Borromean windows of AABC and its parts, in Morse wells

Particles move in the three-dimensional continuum at zero total momentum, with H = Σkᵢpᵢ² + gΣxᵢⱼ v(rᵢⱼ), p = −i∇ and v(r) = 2 exp(−2r) − exp(−r). Here k = ħ²/2m is 1/5 for A, 1 for B and 1 for C, and x is 0.33 for AA, 1 for AB, 0.85 for AC and 0.83 for BC. Like particles are bosons. For AAB, AAC, ABC and AABC, numbered as written, bound the critical g above which H has negative spectrum. Which can be bound while none of their parts is?

Bounds are rounded outwards (lower ones down, upper ones up), which can only narrow a proved window. The table's ratios come from the printed bounds, and are also rounded outwards.

Counting nodes at zero energy shows that p² + gv first binds at g₀ ∈ [2.3818, 2.3819]. So a pair binds at g₀(kᵢ + kⱼ)/x, which is in [2.887, 2.888] for AA, [2.858, 2.859] for AB, [3.362, 3.363] for AC and [5.739, 5.740] for BC.
If the kinetic energy T is at least Σaᵢⱼpᵢⱼ², with each pᵢⱼ conjugate to rᵢⱼ, then H ≥ 0 for g ≤ g₀ min(a/x). The naive shares (kᵢ + kⱼ)/(number of bodies − 1) drop each pair's overall motion, and Hall and Post's (kᵢ + kⱼ)(mᵢ + mⱼ)/Σm do not. Better still, take a simplex with squared edges Dᵢⱼ, put (Dⱼₗ − Dᵢₗ)/2Dᵢⱼ of each spectator's pₗ into pᵢⱼ, match T whenever pᵢ = −pⱼ and the rest vanish, and tune D until a is nearly proportional to x. Shares and their equations are exact rationals, used unrounded, and decimals of a/x are rounded down. In the other direction, a trial state has negative energy above g = ⟨T⟩/⟨−Σxv⟩.

AAB. For AA and AB, the naive a/x = (20/33, 3/5) gives 1.429, and Hall and Post's (1.101, 0.6545) gives 1.558. Edges D₁₂ = 8 and D₁₃ = 13 give p₁₂ = (p₁ − p₂)/2 and p₁₃ = (p₁ − p₃)/2 + (5/26)p₂. Matching needs
a₁₂ + (32/169) a₁₃ = 2/5
(1/4) a₁₂ + (250/169) a₁₃ = 6/5
so T = (14/55) p₁₂² + (169/220) (p₁₃² + p₂₃²). Now a/x ≥ (0.7713, 0.7681), and nothing binds up to 1.829.

AAC. For AA and AC, the naive a/x = (20/33, 12/17) gives 1.443, and Hall and Post's (1.101, 0.7700) gives 1.833. Edges D₁₂ = 11 and D₁₃ = 20 give p₁₂ = (p₁ − p₂)/2 and p₁₃ = (p₁ − p₃)/2 + (9/40)p₂. Matching needs
a₁₂ + 0.1513 a₁₃ ≈ 0.4
(1/4) a₁₂ + 1.5256 a₁₃ ≈ 1.2
so T ≈ 0.2882 p₁₂² + 0.7393 (p₁₃² + p₂₃²). Now a/x ≥ (0.8732, 0.8698), and nothing binds up to 2.071.

ABC. For AB, AC and BC, the naive a/x = (3/5, 12/17, 1.204) gives 1.429, and Hall and Post's (36/35, 1.210, 0.6884) gives 1.639. Edges D₁₂ = 23, D₁₃ = 29 and D₂₃ = 41 give p₁₂ = (p₁ − p₂)/2 + (6/23)p₃, p₁₃ = (p₁ − p₃)/2 + (9/29)p₂ and p₂₃ = (p₂ − p₃)/2 + (3/41)p₁. Matching needs
a₁₂ + 0.0360 a₁₃ + 0.1822 a₂₃ ≈ 1.2
0.0572 a₁₂ + a₁₃ + 0.3285 a₂₃ ≈ 1.2
0.5789 a₁₂ + 0.6567 a₁₃ + a₂₃ ≈ 2
so T ≈ 1.015 p₁₂² + 0.8644 p₁₃² + 0.8447 p₂₃². Now a/x ≥ (1.015, 1.016, 1.017), and nothing binds up to 2.417.

AABC. For AA, AB, AC and BC, the naive a/x = (0.4040, 2/5, 8/17, 0.8032) gives 0.952, and Hall and Post's (1.010, 3/5, 12/17, 0.4016) gives 0.956. Edges D₁₂ = 35, D₁₃ = 60, D₁₄ = 75 and D₃₄ = 103 give p₁₂ = (p₁ − p₂)/2, p₁₃ = (p₁ − p₃)/2 + (5/24)p₂ + (7/30)p₄, p₁₄ = (p₁ − p₄)/2 + (4/15)p₂ + (43/150)p₃ and p₃₄ = (p₃ − p₄)/2 + (15/206)(p₁ + p₂). Matching needs
a₁₂ + 0.1701 a₁₃ + 0.1089 a₁₄ ≈ 0.4
(1/4) a₁₂ + 1.5017 a₁₃ + 0.0459 a₁₄ + 0.1825 a₃₄ ≈ 1.2
(1/4) a₁₂ + 0.0717 a₁₃ + 1.5878 a₁₄ + 0.3281 a₃₄ ≈ 1.2
1.0756 a₁₃ + 1.2377 a₁₄ + a₃₄ ≈ 2
so T ≈ 0.2225 p₁₂² + 0.6762 (p₁₃² + p₂₃²) + 0.5740 (p₁₄² + p₂₄²) + 0.5623 p₃₄². Now a/x ≥ (0.6741, 0.6761, 0.6752, 0.6775), and nothing binds up to 1.605.

Sums of correlated Gaussians (their number and time in brackets) give upper bounds. The last column is the critical g relative to the g at which one of the cluster's pairs first binds, so it is at most 1.
cluster | critical g ≥ | ≤, small basis | ≤, large basis | ratio
AAB | 1.829 | 2.205 (8, 0.2 s) | 2.190 (32, 1.8 s) | [0.639, 0.767]
AAC | 2.071 | 2.497 (8, 0.2 s) | 2.476 (32, 1.4 s) | [0.717, 0.858]
ABC | 2.417 | 2.885 (8, 0.1 s) | 2.830 (32, 0.7 s) | [0.845, 0.991]
AABC | 1.605 | 2.043 (10, 0.3 s) | 2.022 (48, 8.4 s) | [0.561, 0.708]
AAB is bound with no bound part for 2.190 < g ≤ 2.858. AAC is bound with no bound part for 2.476 < g ≤ 2.887. ABC is bound with no bound part for 2.830 < g ≤ 2.858. AABC has negative spectrum before any pair does, but AAB is only excluded up to 1.829, so which of them binds first is undecided.